Ground-state phase diagram of the lattice gas on the kagome bilayer

The infinite kagome bilayer consists of the integer points (x, y, z) with z = 0 or 1, and x and y not both even, with metric R² = x² + xy + y² + z². Each site has an occupation n = 0 or 1, and H = Σ V nᵢnⱼ + Σ W nᵢnⱼnₖ − Σ μ nᵢ, counting each pair once, with couplings labelled by symmetry class. W acts on every image of the equilateral triangle (1,0,0), (0,1,0), (1,1,0) (2/3 per site).

class | R² | example | pairs per site
1 | 1 | (1,0,0) to (0,1,0), Δz = 0 | 2
1′ | 1 | (1,0,0) to (1,0,1), Δz = ±1 | 1/2

Bound the ground-state energy per site, E₀, for all real V₁, V₁′, W and μ.

With spatial averages θ = ⟨n⟩, P = ⟨nᵢnⱼ⟩ and T = ⟨nᵢnⱼnₖ⟩, the energy per site is E = −μθ + 2V₁P₁ + (1/2)V₁′P₁′ + (2/3)WT. An inequality that holds in every state of a small cluster can be averaged over all the cluster's symmetry images. That makes it a linear constraint on these moments in any configuration, periodic or not. Below, a, b, c, … are the values on a cluster's sites, in order, and brackets give the classes of their pairs.

On the pair a (1,0,0), b (1,0,1) [in class 1′], L₁ = ⟨b(1−a)⟩ = θ − P₁′ ≥ 0.
On the sites of L₁, L₂ = ⟨(1−a)(1−b)⟩ = 1 − 2θ + P₁′ ≥ 0.
On the equilateral triangle a (1,0,0), b (0,1,0), c (1,1,0) [all pairs in class 1; abc in T], ⟨ab(1−c) + ac(1−b) + bc(1−a)⟩ = 3P₁ − 3T, so L₃ = P₁ − T ≥ 0.
On the sites of L₃, ⟨a(1−b)(1−c) + b(1−a)(1−c) + c(1−a)(1−b)⟩ = 3θ − 6P₁ + 3T, so L₄ = θ − 2P₁ + T ≥ 0.
On the sites of L₃, L₅ = ⟨(1−a)(1−b)(1−c)⟩ = 1 − 3θ + 3P₁ − T ≥ 0.
On a (1,0,0), b (0,1,0), c (1,1,0), d (1,0,1), e (0,1,1), f (1,1,1), add these lines, whose means follow the arrows:
  −(ab + ac + bc + de + df + ef) → −6P₁
  ad + be + cf → 3P₁′
  2(abc + def) → 4T
Over 2⁶ states the least sum is −1, so L₆ = 1 − 6P₁ + 3P₁′ + 4T ≥ 0.
On the sites of L₆, add:
  −(a + b + c + d + e + f) → −6θ
  ab + ac + bc + de + df + ef → 6P₁
  ad + be + cf → 3P₁′
  −2(abc + def) → −4T
Over 2⁶ states the least sum is −2, so L₇ = 2 − 6θ + 6P₁ + 3P₁′ − 4T ≥ 0.

These, with the obvious P₁′ ≥ 0 and T ≥ 0, enclose a polytope with 10 vertices. As E is linear, its least value at a vertex bounds E₀ from below.

vertex | k with Lₖ = 0 | θ | P₁ | P₁′ | T | E
I | 1, 2, 3, 4, 5 | 1 | 1 | 1 | 1 | (12V₁ + 3V₁′ + 4W − 6μ)/6
II | 2, 3, 5, 7 | 2/3 | 1/2 | 1/3 | 1/2 | (6V₁ + V₁′ + 2W − 4μ)/6
III | 1, 4, 5 | 2/3 | 1/3 | 2/3 | 0 | (2V₁ + V₁′ − 2μ)/3
IV | 2, 4, 5, 6 | 2/3 | 1/3 | 1/3 | 0 | (4V₁ + V₁′ − 4μ)/6
V | 2, 3, 4, 6, 7 | 1/2 | 1/2 | 0 | 1/2 | (6V₁ + 2W − 3μ)/6
VI | 2, 5, 6, 7 | 1/2 | 1/6 | 0 | 0 | (2V₁ − 3μ)/6
VII | 4, 6 | 1/3 | 1/6 | 0 | 0 | (V₁ − μ)/3
VIII | 1, 3, 5 | 1/3 | 0 | 1/3 | 0 | (V₁′ − 2μ)/6
IX | 3, 5, 7 | 1/3 | 0 | 0 | 0 | −μ/3
X | 1, 3, 4 | 0 | 0 | 0 | 0 | 0

Periodic structures realize these:
I: the full lattice.
II: vacancies only where 2x + z ≡ 3 mod 4 (6-site cell).
III: vacancies only where y ≡ 0 mod 2 (6-site cell).
IV: vacancies only at (1,1,0), (0,1,1), with periods (2,0,0), (0,2,0) (6-site cell).
V: particles only where z ≡ 1 mod 2 (6-site cell).
VI: particles only where x + z ≡ 1 mod 2 (6-site cell).
VII: particles only where 2x + z ≡ 2 mod 4 (6-site cell).
VIII: particles only where y ≡ 0 mod 2 (6-site cell).
IX: particles only at (1,0,0), (0,1,1), with periods (2,0,0), (0,2,0) (6-site cell).
X: the empty lattice.

As all 10 are realized, the bound is always exact. A realized vertex is a ground state wherever no adjacent vertex (in brackets) is lower, for example:
VIII: 6V₁ + V₁′ + 2W ≥ 2μ (I), 4V₁ + V₁′ ≥ 2μ (III), V₁′ ≤ 0 (IX), 2μ ≥ V₁′ (X).
IX: 6V₁ + V₁′ + 2W ≥ 2μ (II), 6V₁ + 2W ≥ μ (V), 2V₁ ≥ μ (VI), V₁′ ≥ 0 (VIII), μ ≥ 0 (X).
X: 12V₁ + 3V₁′ + 4W ≥ 6μ (I), 2V₁ + V₁′ ≥ 2μ (III), 6V₁ + 2W ≥ 3μ (V), V₁ ≥ μ (VII), V₁′ ≥ 2μ (VIII), μ ≤ 0 (IX).

The last table starts from the box in which each moment has its own range, and admits the Lₖ by cluster size. It counts the region's vertices and those that a structure realizes. The searches whose results were kept took 0.08 s, with candidate clusters and inequalities already listed.

inequalities | vertices | realized | relative volume
none | 16 | 2 | 152
up to 2 sites | 12 | 2 | 38.1
up to 3 sites | 10 | 8 | 1.03
up to 6 sites | 10 | 10 | 1.00